The two lowest ³Pᵉ levels of Fe²²⁺, by Lehmann's method

Fe²²⁺ has four electrons around a clamped point nucleus of charge Z = 26. In the continuum, H = Σᵢ(pᵢ²/2 − 26/rᵢ) + Σᵢ<ⱼ 1/rᵢⱼ hartree. The sector ³Pᵉ has spin 1, L = 1 and even parity, with multiplets at E₁ ≤ E₂ ≤ …. Enclose E₁ and E₂.

Bounds and ranges are rounded outwards (lower ends down, upper ends up), with c and η rounded up. Gaps and the last table's ranges come from the printed numbers.

For a large nuclear charge Z, first-order perturbation theory gives:
order as Z → ∞ | configuration | energy | at Z = 26
1 | 1s²2p² | −(5/4)Z² + 1.7261Z | −800.12
2 | 1s²2p3p | −(85/72)Z² + 1.4031Z | −761.57
3 | 1s²2p4p | −(37/32)Z² + 1.2706Z | −748.59

Lehmann's method needs a proved count of the ³Pᵉ levels below some ρ. Bazley's inequality 1/r₁₂ ≥ P(P r₁₂ P)⁻¹P gives solvable Hamiltonians below H, where P projects on pairs from a set of hydrogenic and compact Slater-type orbitals. All omitted orbitals of each l are lowered to the first of them (marked ≥) and feel no repulsion, so the lowest state that uses one is infinitely degenerate, and caps every bound.
orbitals | states | cap (core + omitted orbitals) | E₁ ≥ | E₂ ≥ | E₃ ≥
no repulsion | – | – | −845 | −798.056 | −781.625
1s, 2p–4p | 69 | ²P° + ≥5p at −751.766 | −808.749 | −769.104 | −755.704
1s, 2p–4p + 5 compact | 1022 | ²P° + ≥5p at −747.214 | −803.237 | −764.198 | −751.045
1s, 2p–5p + 14 compact | 19465 | ²P° + ≥6p at −742.418 | −802.031 | −763.179 | −750.044
1s, 2p–8p + 14 compact | 39724 | ²P° + ≥9p at −737.194 | −802.011 | −763.125 | −749.940

From above, 500 Gaussians exp(−Σ aᵢⱼ rᵢ·rⱼ) times one component of u × v, with u and v linear in the rᵢ, projected on ³Pᵉ, give E₁ ≤ −801.34648 and E₂ ≤ −762.5053. E₁ and E₂ are at least 38 apart; E₂ and E₃ are at least 12 apart. So exactly two levels lie below ρ = −749.940.

If (H − x)(H − ρ)/(H + c) is negative on a j-dimensional trial space, with H + c > 0, at least j levels lie between x and ρ. For normalized Ritz vectors ψᵢ with values Uᵢ, the inverse is needed only on Rᵢ = (H − Uᵢ)ψᵢ, and only from above (Goerisch). Split H into kinetic and potential energy, T + V. In this sector H ≥ −802.011, so a dilation gives 0.8T + V ≥ −802.011/0.8. Hence H + c ≥ 0.2(T + 400) for c = 1083 ≥ 0.2 × 400 + 802.011/0.8. Heat kernels then give a matrix η ≥ ⟨Rᵢ,(T + 400)⁻¹Rⱼ⟩. As (ρ + c)/0.2 ≤ 1670, level i loses about 1670ηᵢᵢ/(ρ − Uᵢ) while that is well below the spacings. Otherwise a higher vector's loss can drag down the levels beneath it. The proved bounds solve the whole 2×2 problem, in ball arithmetic.
15 Gaussians (2.9 s):
  U₁ = −799.285, ‖R₁‖² = 106000, η₁₁ = 1.50, proved E₁ ≥ −913
  U₂ = −760.088, ‖R₂‖² = 96800, η₂₂ = 1.73, proved E₂ ≥ −839.0
50 Gaussians (15 s):
  U₁ = −801.242, ‖R₁‖² = 28400, loss ≈ 1670 × 0.0881/51.3 = 2.9, proved E₁ ≥ −804.10
  U₂ = −762.343, ‖R₂‖² = 32000, loss ≈ 1670 × 0.121/12.4 = 16, proved E₂ ≥ −777.8
180 Gaussians (130 s):
  U₁ = −801.3438, ‖R₁‖² = 6660, loss ≈ 1670 × 0.00270/51.4 = 0.088, proved E₁ ≥ −801.4311
  U₂ = −762.500, ‖R₂‖² = 6890, loss ≈ 1670 × 0.00421/12.6 = 0.56, proved E₂ ≥ −763.058
500 Gaussians (880 s):
  U₁ = −801.34648, ‖R₁‖² = 1690, loss ≈ 1670 × 1.29×10⁻⁴/51.4 = 0.0042, proved E₁ ≥ −801.35065
  U₂ = −762.5053, ‖R₂‖² = 1910, loss ≈ 1670 × 1.98×10⁻⁴/12.6 = 0.026, proved E₂ ≥ −762.5316

Lower bounds with 500 Gaussians, and gaps relative to binding energies of about 68.7 and 29.9:
method | E₁ | E₂
comparison Hamiltonian | −802.011 (0.97%) | −763.125 (2.1%)
Lehmann without the weight 1/(H + c) | −915 (165%) | −834.2 (240%)
one vector, ρ = the next comparison level | −801.35187 (0.0078%) | −762.5316 (0.088%)
one vector, ρ = the bound just proved for the level above | −801.35180 (0.0077%) | −762.5316 (0.088%)
both vectors together | −801.35065 (0.0061%) | −762.5316 (0.088%)
For E₁, moving ρ from −763.125 to −749.940 by including the higher vector narrows the gap by a factor of 1.3.

A core with L = 0 and even parity can't couple with a free electron to Pᵉ. The ³Pᵉ continuum starts at the lowest ²P° level of Fe²³⁺, which a separate calculation puts in [−732.6009, −732.5996]. The best enclosures follow, with each binding energy also written as 264.5/ν². The last two columns are the trial states', and uncertified.
i | Eᵢ | Eᵢ − E₁ | binding | ν | ⟨Σrᵢ⟩ | repulsion
1 | [−801.35065, −801.34648] | 0 | [68.7455, 68.7511] | [1.961430, 1.961511] | 0.536 | 42.42
2 | [−762.5316, −762.5053] | [38.814, 38.846] | [29.904, 29.932] | [2.9726, 2.9741] | 0.857 | 34.62